Four protons and five neutrons in the 0g9/2 shell with a Gaussian force: bounds on the lowest T = 1/2 level

Four protons and five neutrons occupy one j = 9/2 orbit, a finite basis of 20 states, as in the simplest model of ⁸⁹Ru on a ⁸⁰Zr core. In MeV,
H = −2 n₀ − 1.43 n₁ − 1.39 n₂ − 1.3 n₃ − 0.8 n₄ − 1.15 n₅ − 0.47 n₆ − 1.26 n₇ − 0.3 n₈ − 2.7 n₉,
where n_J counts the pairs of angular momentum J = 0, …, 9 (isospin 1 for even J, 0 for odd). The pair energies come, scaled and rounded, from an attraction ∝ exp(−r²/μ²) that acts only in even partial waves, with μ = 1.5 in units of the oscillator length. Bound E, the lowest of the 1,548 levels with isospin T = 1/2 and any total spin I.

Bounds are rounded outwards (lower ones down, upper ones up), and the certificate's collected terms down. Gaps and percentages come from the printed numbers.

⟨H⟩ depends only on the mean n_J ≥ 0, so minimizing it under any conditions that every state obeys bounds E from below. There are 9·8/2 = 36 pairs, so E ≥ 36·(−2.7) = −97.2. Written as a sum over pairs, T² fixes Y = n₀ + n₂ + n₄ + n₆ + n₈ at T(T + 1)/2 + 3·9·7/8 = 24. These sum rules give −80.40, at n₀ = 24 and n₉ = 12.

The square of the rank-k multipole operator (k = 1, …, 9) can't be negative. Recoupled into pairs, it is G_k = 9 + 2 Σ R_k(J) n_J ≥ 0, with R_k(J) = −10(−1)^J{9/2 9/2 J; 9/2 9/2 k} (a 6j symbol). The isovector one (k ≥ 1) is G′_k = 27 + 2 (Σ_(J even) − 3 Σ_(J odd)) R_k(J) n_J ≥ 0. The SO(5) quasi-spin Casimir gives n₀ = [(9 − v)(17 − v)/4 + t(t + 1) − 3/4]/10 at seniority v and reduced isospin t. State counting allows (v, t) = (1, 1/2), (3, 3/2), (3, 1/2), (5, 5/2) and (5, 3/2), with n₀ = 16/5, 12/5, 21/10, 2 and 3/2, and four more, down to 0, so n₀ ≤ 16/5.

Of these 19 inequalities the minimum violates eleven. Each step imposes the violated one that raises the bound most. Only the closest runners-up are named, and bounds come from the unrounded minima.
1. G₉ = 9 − (92378 n₀ − 75582 n₁ + 50388 n₂ − 27132 n₃ + 11628 n₄ − 3876 n₅ + 969 n₆ − 171 n₇ + 19 n₈ − n₉)/46189 is −39.0 there. Imposing G₉ ≥ 0 gives E ≥ −53.68, at n₂ ≈ 3.53, n₄ ≈ 20.47 and n₉ = 12. In its place, G′₉ (which was −21) would give −66.31, G₃ (which was −32) would give −66.75 and n₀ ≤ 16/5 would give −67.72.
2. G′₂ = 27 + (66 n₀ − 174 n₁ + 43 n₂ − 69 n₃ + n₄ + 57 n₅ − 32 n₆ + 96 n₇ − 12 n₈ − 108 n₉)/33 is −7.1 there. Imposing G′₂ ≥ 0 gives E ≥ −52.05, at n₂ ≈ 3.53, n₄ ≈ 20.47, n₇ ≈ 1.14 and n₉ ≈ 10.86. In its place, G′₁ (which was −63) would give −52.90, G₈ (which was −10) would give −53.06 and G₁ (which was −2.0) would give −53.41.
3. G₈ = 9 + (4862 n₀ − 2210 n₁ − 884 n₂ + 2380 n₃ − 2108 n₄ + 1156 n₅ − 425 n₆ + 103 n₇ − 15 n₈ + n₉)/2431 is −9.98 there. Imposing G₈ ≥ 0 gives E ≥ −51.02, at n₀ ≈ 5.33, n₁ ≈ 3.88, n₄ ≈ 18.67, n₇ ≈ 1.43 and n₉ ≈ 6.69. In its place, G₁ (which was −3.5) would give −51.45.
4. G₁ = 9 − (198 n₀ + 190 n₁ + 174 n₂ + 150 n₃ + 118 n₄ + 78 n₅ + 30 n₆ − 26 n₇ − 90 n₈ − 162 n₉)/99 is −20.0 there. Imposing G₁ ≥ 0 gives E ≥ −50.14, at n₀ ≈ 3.25, n₁ ≈ 1.05, n₄ ≈ 16.81, n₇ ≈ 1.42, n₈ ≈ 3.94 and n₉ ≈ 9.52. In its place, n₀ ≤ 16/5 would give −50.25.
5. G′₁ = 27 − (198 n₀ − 570 n₁ + 174 n₂ − 450 n₃ + 118 n₄ − 234 n₅ + 30 n₆ + 78 n₇ − 90 n₈ + 486 n₉)/99 is −37.8 there. Imposing G′₁ ≥ 0 gives E ≥ −48.27, at n₀ ≈ 1.11, n₁ ≈ 3.88, n₂ ≈ 12.04, n₇ ≈ 0.983, n₈ ≈ 10.86 and n₉ ≈ 7.14. In its place, G₇ (which was −5.7) would give −49.87.
6. G₃ = 9 − (6006 n₀ + 4550 n₁ + 2093 n₂ − 555 n₃ − 2429 n₄ − 2709 n₅ − 1120 n₆ + 1568 n₇ + 2940 n₈ − 1764 n₉)/3003 is −14.4 there. Imposing G₃ ≥ 0 gives E ≥ −46.64, at n₀ ≈ 5.33, n₁ ≈ 1.67, n₃ ≈ 2.06, n₄ ≈ 9.43, n₅ ≈ 1.12, n₈ ≈ 9.24 and n₉ ≈ 7.15. In its place, G′₉ (which was −7.4) would give −47.23.
7. Imposing n₀ ≤ 16/5 gives E ≥ −46.50, at n₀ = 16/5, n₁ ≈ 0.989, n₂ ≈ 4.06, n₃ ≈ 3.42, n₄ ≈ 7.22, n₅ ≈ 0.352, n₈ ≈ 9.51 and n₉ ≈ 7.24. In its place, G₇ (which was −6.5) would give −46.52.
Now all 19 hold, and G₈ is no longer tight. For a certificate, subtract the conditions with rounded multipliers, collect terms, and give all 36 pairs the lowest coefficient:
H ≥ H − 0.3774 G₉ − 0.1257 G′₂ − 0.1755 G₁ − 0.1741 G′₁ − 0.1565 G₃ − 0.06595 (16/5 − n₀) − 1.394 (Y − 24)
≥ 18.7657 − 1.8125 n₀ − 1.8133 n₁ − 1.8126 n₂ − 1.8133 n₃ − 1.8127 n₄ − 1.8133 n₅ − 1.6867 n₆ − 1.4543 n₇ − 1.8128 n₈ − 1.8131 n₉
≥ 18.7657 − 36·1.8133 ≥ −46.52. The unrounded certificate, which isn't printed, proves the stronger −46.50.
Leaving out one group at a time, the linear program falls to −52.14 without the G′_k, to −49.00 without the odd-rank G_k and to −46.52 without seniority, and can spare the even-rank G_k.

Trial states in this sector bound E from above. The one of seniority 1, with n_J ≈ 3.20, 0.65, 2.36, 1.53, 4.25, 2.40, 6.15, 3.27, 8.04, 4.15, gives E ≤ −39.38. The best T = 1/2 vector in 3,067 determinants (0.1 s), with n_J ≈ 1.74, 1.22, 4.78, 1.74, 5.04, 1.57, 4.34, 1.83, 8.10, 5.64, gives E ≤ −41.97. The best vector's excess of 4.55 MeV over −46.52 comes from the certificate's terms (multiplier times value in the unrounded state), led by 0.1257·9.22 for G′₂ (25%), 0.1741·4.70 for G′₁ (18%), 0.3774·2.10 for G₉ (17%), 0.359·1.83 for n₇ (14%) and 0.1266·4.34 for n₆ (12%). The other 14% is rounding and smaller terms.

For O of the form a†a†a† (T1) or a†a†a (T2), the three-body terms of O†O + OO† ≥ 0 cancel, which leaves 49 matrix conditions on the n_J, of size ≤ 10. Step 7 violates 30, above all T2 at rank 5/2 and isospin 1/2. That one implies 7 n₀ + 13 n₁ + 20 n₂ − 4 n₃ + 13 n₄ − 9 n₅ + 26 n₆ + 121 n₇ − 28 n₈ − 27 n₉ ≥ 0, where step 7 has −268, and this cut alone gives −45.54. With all 49, a minimum (uncertified) has n_J ≈ 2.58, 1.25, 4.15, 1.84, 5.63, 1.48, 3.37, 1.54, 8.27, 5.88.
conditions | E ≥ | gap | time
sum rules | −80.40 | 602% | <1 ms
linear program | −46.50 | 71% | 2 ms
+ T1 | −44.62 | 42% | 20 ms
+ T2 | −43.22 | 20% | 70 ms
Gaps to the upper bound are shares of the 6.38 MeV of binding below −35.59, the mean energy of all T = 1/2 states. So −43.22 ≤ E ≤ −41.97 MeV, with the lower bound from the T2 row, whose own certificate isn't printed.

With four protons, other numbers of neutrons and the least isospin that each allows, the two lower bounds and the upper one are:
neutrons | levels | linear program | + T1, T2 | E ≤
3 | 805 | −30.10 | −28.34 | −27.20
4 | 782 | −38.60 | −35.89 | −35.50
5 | 1,548 | −46.50 | −43.22 | −41.97
6 | 1,692 | −54.65 | −50.83 | −50.14
7 | 1,163 | −61.99 | −58.68 | −57.12
The second difference E(4) + E(6) − 2E(5) is therefore between −2.78 and 0.80 MeV. Its sign is left open.